Two-sided bounds on the ionization energies of AlP

AlP has a bond of 2.08 Å, with z pointing from Al to P. Ĥ is the Coulomb Hamiltonian of 8 electrons (20 more are frozen) in 8 orbitals: 7σ² 8σ² 3π⁴ of Hartree–Fock (RHF) in cc-pVTZ, and the 4 virtual combinations closest to the STO-3G space. Its rounded integrals define a finite-basis problem, not the continuum one. Energies are in eV, with totals counted from E(RHF) = −582.550 Eh. The Fock levels are 7σ −19.98 (80% on P), 8σ −10.77 (66% on Al), 3π −8.05 (79% on P), 9σ 0.53 (51% on Al), 4π 6.65 (79% on Al) and 10σ 15.08 (63% on Al). Percentages are uncertified weights of orbitals on atoms and, below, of vectors in excitations i → a of the RHF determinant (only the largest are listed).

ψ is the lowest of 492 ¹A₁ states (in C₂v). Bound the vertical ionization energies I₁ ≤ I₂ ≤ …, counted within each symmetry, to ²B₂ and ²A₁ states of AlP⁺ in the same orbitals, with trial spaces of up to n + 1 holes and n particles (1h, 2h1p, …) and sharp floors under higher levels. Bounds are rounded outwards. Widths are taken from the printed bounds; other table entries, intermediate steps and diagnostics use unrounded values.

As exceptions, the intervals for I + ε and comparisons between bounds come from the printed numbers. In the tables, the Ritz value θ₁ is an upper bound, and so is rounded up.

A converged Temple bound fixes ψ's energy at −2.0743. Counted from there, Ritz values θ_j are upper bounds on I_j. Let W be the Gram matrix of their residuals, with W₁₁ = σ₁². Let β_m be level m + 1, rounded down after an untimed diagonalization and proved by a Cholesky factorization, so that I_(m+1) ≥ β_m. If θ_m < β_m, the eigenvalues of the m×m matrix θ_j δ_jk − W_jk/√((β_m − θ_j)(β_m − θ_k)) are lower bounds on I₁ to I_m (Lehmann; Temple for m = 1).

²B₂ has 588 states, beginning with 86% 3π hole, 90% 8σ 3π → 9σ, 83% 3π³ → 9σ² and 56% 8σ 3π → 9σ, and β₁ = 11.31, β₂ = 12.56 and β₃ = 13.43. The bare 3π hole has θ = 8.045 + 2.074, and 23% of its variance is from 2h1p terms; its largest part is 20% 8σ 3π² → 9σ 4π. At 4h3p, θ₁ = 7.803, θ₂ = 11.351, W₁₁ = 1.515, W₂₂ = 1.680 and |W₁₂| = 0.09724. Temple gives I₁ ≥ 7.803 − 1.515/(11.31 − 7.803) ≈ 7.37. For m = 2 the diagonal is 7.803 − 1.515/4.757 = 7.48 and 11.351 − 1.680/1.209 = 9.96, and the coupling 0.09724/√(4.757×1.209) = 0.0405, so I₁ ≥ 7.48 and I₂ ≥ 9.96.
space | size | ms | θ₁ | σ₁ | I₁ ≥ (m = 1) | I₁ ≥ (m = 2) | I₁ ≥ (m = 3) | I₂ without β₁
1h | 1 | 0.8 | 10.12 | 7.18 | −33.23 | – | – | –
2h1p | 17 | 1 | 9.27 | 5.64 | −6.27 | −1148 | – | [−0.39, 12.54]
3h2p | 103 | 2 | 7.97 | 2.73 | 5.72 | −1.32 | – | [6.34, 11.70]
4h3p | 294 | 6 | 7.81 | 1.23 | 7.37 | 7.48 | −2.80 | [9.96, 11.36]
5h4p | 485 | 17 | 7.772 | 0.514 | 7.697 | 7.716 | 7.724 | [11.258, 11.316]
6h5p | 571 | 23 | 7.7672 | 0.0632 | 7.7659 | 7.7662 | 7.7664 | [11.3105, 11.3140]
At 5h4p, m = 3 is 1.6 times as tight as Temple. At 4h3p, m = 3 is 24 times looser than Temple.

²A₁ has 616 states, beginning with 85% 3π² → 9σ, 81% 3π² → 9σ, 89% 8σ hole and 73% 8σ 3π² → 9σ², and β₁ = 9.83, β₂ = 11.11 and β₃ = 14.48. The bare 8σ hole has θ = 10.770 + 2.074, and 29% of its variance is from 2h1p terms; its largest part is 25% 8σ 3π² → 4π². At 4h3p, Temple gives I₁ ≥ 9.404 − 1.405²/(9.83 − 9.404) > 4.76.
space | size | ms | θ₁ | σ₁ | I₁ ≥ (m = 1) | I₁ ≥ (m = 2) | I₁ ≥ (m = 3) | I₃ without β₂
1h | 2 | 1 | 12.85 | 6.26 | – | – | – | –
2h1p | 22 | 1 | 11.31 | 6.21 | – | – | −3.40 | [−0.83, 12.31]
3h2p | 112 | 2 | 9.84 | 3.72 | – | −8.09 | 6.85 | [9.66, 11.24]
4h3p | 308 | 6 | 9.41 | 1.41 | 4.76 | 7.92 | 9.01 | [10.62, 11.16]
5h4p | 504 | 16 | 9.355 | 0.304 | 9.159 | 9.301 | 9.336 | [11.048, 11.116]
6h5p | 594 | 27 | 9.3529 | 0.0642 | 9.3441 | 9.3504 | 9.3520 | [11.1084, 11.1119]
At 4h3p, m = 3 is 12 times as tight as Temple.

The best bounds, including those from β, compare with Koopmans' theorem (ε is the Fock level, as rounded) as follows, for the distinct tabulated levels enclosed to within 2 eV:
state | largest part | I | width/I | Koopmans' −ε | I + ε
1 ²B₂ | 86% 3π hole | [7.7664, 7.7672] | 0.010% | 8.05 | [−0.2836, −0.2828]
1 ²A₁ | 85% 3π² → 9σ | [9.3520, 9.3529] | 0.0096% | – | –
3 ²A₁ | 89% 8σ hole | [11.11, 11.1119] | 0.017% | 10.77 | [0.3400, 0.3419]
2 ²B₂ | 90% 8σ 3π → 9σ | [11.3105, 11.3140] | 0.031% | – | –